Closed-walk bounds for the Γ-matrix Kitaev model on a modulated hyperkagome lattice, K = (3, 1)

Spins 3/2, each with five anticommuting Hermitian matrices Γ that square to 1, sit on an infinite hyperkagome lattice with a periodic pattern of couplings. Its 3D cell has six sites (A1 to A4, B1, B2), and A2(0,0,−1) is A2 shifted by (0,0,−1) cells. Each cell's twelve bonds form two symmetry classes:
class 1, K₁ = 3: A1–A2(0,0,−1), A1–A3, A2–A4, A3–A4(0,1,0) (making chains)
class 2, K₂ = 1: A1–B1, A1–B2(0,0,−1), A2–B1, A2–B2, A3–B1, A3–B2(1,1,0), A4–B1, A4–B2(1,0,0) (making a connected net)
A site uses a different Γ for each of its bonds in H = Σ K ΓᵢΓⱼ. Bound the ground-state energy per site, e, without assuming a flux sector.

Bounds are rounded outwards (lower ones down, upper ones up). Gaps come from the printed bounds.

Kitaev's mapping turns H into free Majorana fermions with conserved bond signs uᵢⱼ = −uⱼᵢ = ±1. For the best signs, e = −⟨|ε|⟩/2, averaged over the eigenvalues ε of Mᵢⱼ = iKuᵢⱼ. Row sums show |ε| ≤ 8. The moments μₙ = ⟨εⁿ⟩ count closed walks, and odd loops cancel against their reverses. Let w₁, w₂ be the mean product of iu around these loops, from −1 (π flux) to 1:
w₁: A1–A3–A4(0,1,0)–B1(0,1,0)–A1(0,1,0)–A2(0,1,−1)–A4(0,1,−1)–A3(0,0,−1)–B1(0,0,−1)–A2(0,0,−1), two decagons a cell
w₂: A2–B1–A3–A4(0,1,0)–A2(0,1,0)–B2(0,1,0)–A3(−1,0,0)–B1(−1,0,0)–A4(−1,0,0)–B2, four decagons a cell
With ΣK² = 20 at A1 and 4 at B1,
  μ₂ = 44/3
  μ₄ = 1300/3
  μ₆ = 43532/3
  μ₈ = 1538788/3
  μ₁₀ = 56105324/3 + 4860w₁ + 120w₂
  μ₁₂ = 2087631796/3 + 641520w₁ + 15840w₂ + 503224v
where −1 ≤ v ≤ 1 averages the 270 further loops a cell that 12 steps can trace.

Cauchy–Schwarz gives e ≥ −√μ₂/2 ≥ −1.9149. An even polynomial that touches t = |ε| from above at 2 and 6 uses more:
  10944 + 3760t² − 92t⁴ + t⁶ − 12288t = (t − 2)²(t − 6)²(76 + 16t + t²) ≥ 0.
Averaging gives 12288⟨|ε|⟩ ≤ 122204/3 for any flux. So e ≥ −30551/18432 > −1.6575.

For a trial sector, take u = 1 along each bond as listed, but −1 on A1–A2(0,0,−1), A1(0,0,1)–A3(0,0,1), A3(0,0,1)–A4(0,1,1) and A1(0,0,1)–B1(0,0,1), repeated by (1,1,0), (1,0,1) and (0,1,1). Then w₁ = 1 and w₂ = 0, and this sector has μ₄ = 1300/3 and μ₆ = 43532/3. Hölder's inequality gives e ≤ −√(μ₂³/μ₄)/2 ≤ −1.3491, and polynomials under |ε| of degree 8, 12 and 32 give −1.4590, −1.5004 and −1.5452. An uncertified band sum is −1.5597.

Any even polynomial above |ε| on [0, 8] bounds e from below once every loop is given its worst flux. A linear program picks one of each degree, and Sturm's theorem checks it. The last two columns describe the uncertified optimum, and like the gap they use the loop relations.
degree | loop types | e ≥ | with loop relations | relative gap to −1.5452 | touches at t | w₁, w₂
2 | 0 | −1.9149 | −1.9149 | 24% | 3.8 | –
4 | 0 | −1.7978 | −1.7978 | 16% | 3.2, 8.0 | –
6 | 0 | −1.6550 | −1.6550 | 7.1% | 1.8, 5.8 | –
8 | 0 | −1.6382 | −1.6382 | 6.0% | 1.7, 5.7, 8.0 | –
10 | 2 | −1.6033 | −1.6033 | 3.8% | 1.2, 4.4, 6.2 | 1, 1
12 | 42 | −1.5991 | −1.5990 | 3.5% | 1.2, 4.3, 6.1, 8.0 | 1, 0
14 | 214 | −1.5894 | −1.5882 | 2.8% | 1.0, 3.5, 5.2, 6.2 | 1, 0
The 1354 loop relations at degree 14 are among the linear inequalities that follow when two loops' signs fix that of a third.

The best lower bound is the table's entry for degree 14 with loop relations, from a separate polynomial that isn't printed. So −1.5882 ≤ e ≤ −1.5452. The 0.043 between the bounds is too wide for this energy argument to fix the sign of w₁ or w₂.